Slowest relaxation of a stirred mixture of 3 species

N particles react by
2A ⇌ 2B, k = 1 forward, 9 back
2A ⇌ B + C, k = 1 forward, 9 back
A + B ⇌ B + C, k = 1 forward, 3 back
A + C ⇌ B + C, k = 1 forward, 3 back
A + C ⇌ 2C, k = 1 forward, 3 back
2B ⇌ B + C, k = 1 forward, 1 back
at rates k·nn′/N, or k·n(n − 1)/N for like reactants. Bound the master equation's least nonzero decay rate Δ, over all compositions, as N → ∞.

All bounds are rounded outwards (lower ones down, upper ones up). The percentage width comes from the printed bounds.

Write dp/dt = −Hp/N. Detailed balance holds at A:B:C = 3:1:1, so H is similar to a sum of positive terms hᵢⱼ, one for each pair of particles. Two particles: H = [[4,0,0,−18,−9,0], [0,1,0,0,−3,0], [0,0,2,0,−3,−6], [−2,0,0,20,−1,0], [−2,−1,−1,−2,16,0], [0,0,−1,0,0,6]] on AA,AB,AC,BB,BC,CC. So a pair term has norm 22.

Upper bounds. The fractions obey a′ = −4a² − ab − 2ac + 18b² + 24bc + 3c², b′ = 3a² + ac − 19b² − 11bc, c′ = a² + ab + ac + b² − 13bc − 3c². Near an equilibrium, linear observables are eigenfunctions up to an error of order 1/√N, so each nonzero eigenvalue x of the linearized dynamics is at least Δ. Its matrix is minus the Jacobian. For example, by composition A:B:C,
3:1:1 has [[27,−57,−24], [−19,49,8], [−8,8,16]]/5, x(5x² − 92x + 240) = 0, so Δ ≤ (46 − 2√229)/5 ≤ 3.147.

Lower bounds. H² sums products of pair terms that coincide (≥ 0), share one particle (T) or are disjoint (R ≥ 0). If T + tR ≥ κH for n particles and some fixed t, averaging over the n-subsets of N particles gives T + tR(n − 3)/(N − 3) ≥ κH(N − 2)/(n − 2). For large N the left side is at most H², so Δ ≥ κ/(n − 2). For n = 3, κ is the least generalized eigenvalue away from the zero mode. On the class of connected states on which H acts:
AAA,AAB,AAC,ABB,ABC,ACC,BBB,BBC,BCC,CCC: H = [[12,0,0,−18,−9,0,0,0,0,0], [0,6,0,0,−3,0,−54,−18,0,0], [0,0,8,0,−3,−6,0,−18,−18,0], [−6,0,0,22,−1,0,0,−6,0,0], [−6,−2,−2,−2,19,0,0,−6,−12,0], [0,0,−2,0,0,10,0,0,−6,−18], [0,−2,0,0,0,0,60,−2,0,0], [0,−2,−2,−2,−1,0,−6,52,−2,0], [0,0,−2,0,−2,−2,0,−2,38,0], [0,0,0,0,0,−2,0,0,0,18]], T = [[96,0,0,−180,−99,0,0,162,108,0], [0,108,36,18,−15,0,−2214,−594,72,0], [0,36,58,36,18,−42,108,−612,−396,108], [−60,6,12,160,34,0,18,−336,24,0], [−66,−10,12,68,160,24,126,−216,−486,0], [0,0,−14,0,12,92,0,42,−144,−360], [0,−82,4,2,7,0,2406,−152,4,0], [18,−66,−68,−112,−36,14,−456,1808,−102,0], [12,8,−44,8,−81,−48,12,−102,914,18], [0,0,4,0,0,−40,0,0,6,234]], κ = −5.444
That proves nothing.

Lower bounds on Δ as n grows. Knabe's version uses only the n-particle gap ε and the pair term's norm, and the other columns are κ/(n − 2):
n | largest matrix | gap ε of H ≥ | Knabe (ε − 22)/(n − 2) | t = 0 | t = 1 | t = 100 | seconds
3 | 10 | 3.406 | none | fails (≈ −5.4) | fails (≈ −5.4) | fails (≈ −5.4) | 0.02
4 | 15 | 6.434 | none | fails (≈ −2.3) | fails (≈ −2.1) | 2.40 | 0.02
5 | 21 | 9.587 | none | fails (≈ −0.99) | fails (≈ −0.52) | 2.88 | 0.02
7 | 36 | 15.92 | none | 0.256 | 0.829 | 3.04 | 0.03
10 | 66 | 25.39 | 0.423 | 1.06 | 1.64 | 3.093 | 0.04
15 | 136 | 41.15 | 1.47 | 1.63 | 2.19 | 3.117 | 0.1
25 | 351 | 72.64 | 2.20 | 2.06 | 2.59 | 3.131 | 0.7

So 3.131 ≤ Δ ≤ 3.147, a width of 0.51% of the upper bound. A worst state (uncertified) at n = 25, t = 100 has mean composition 58:20:22%, against 60:20:20% for the best equilibrium above.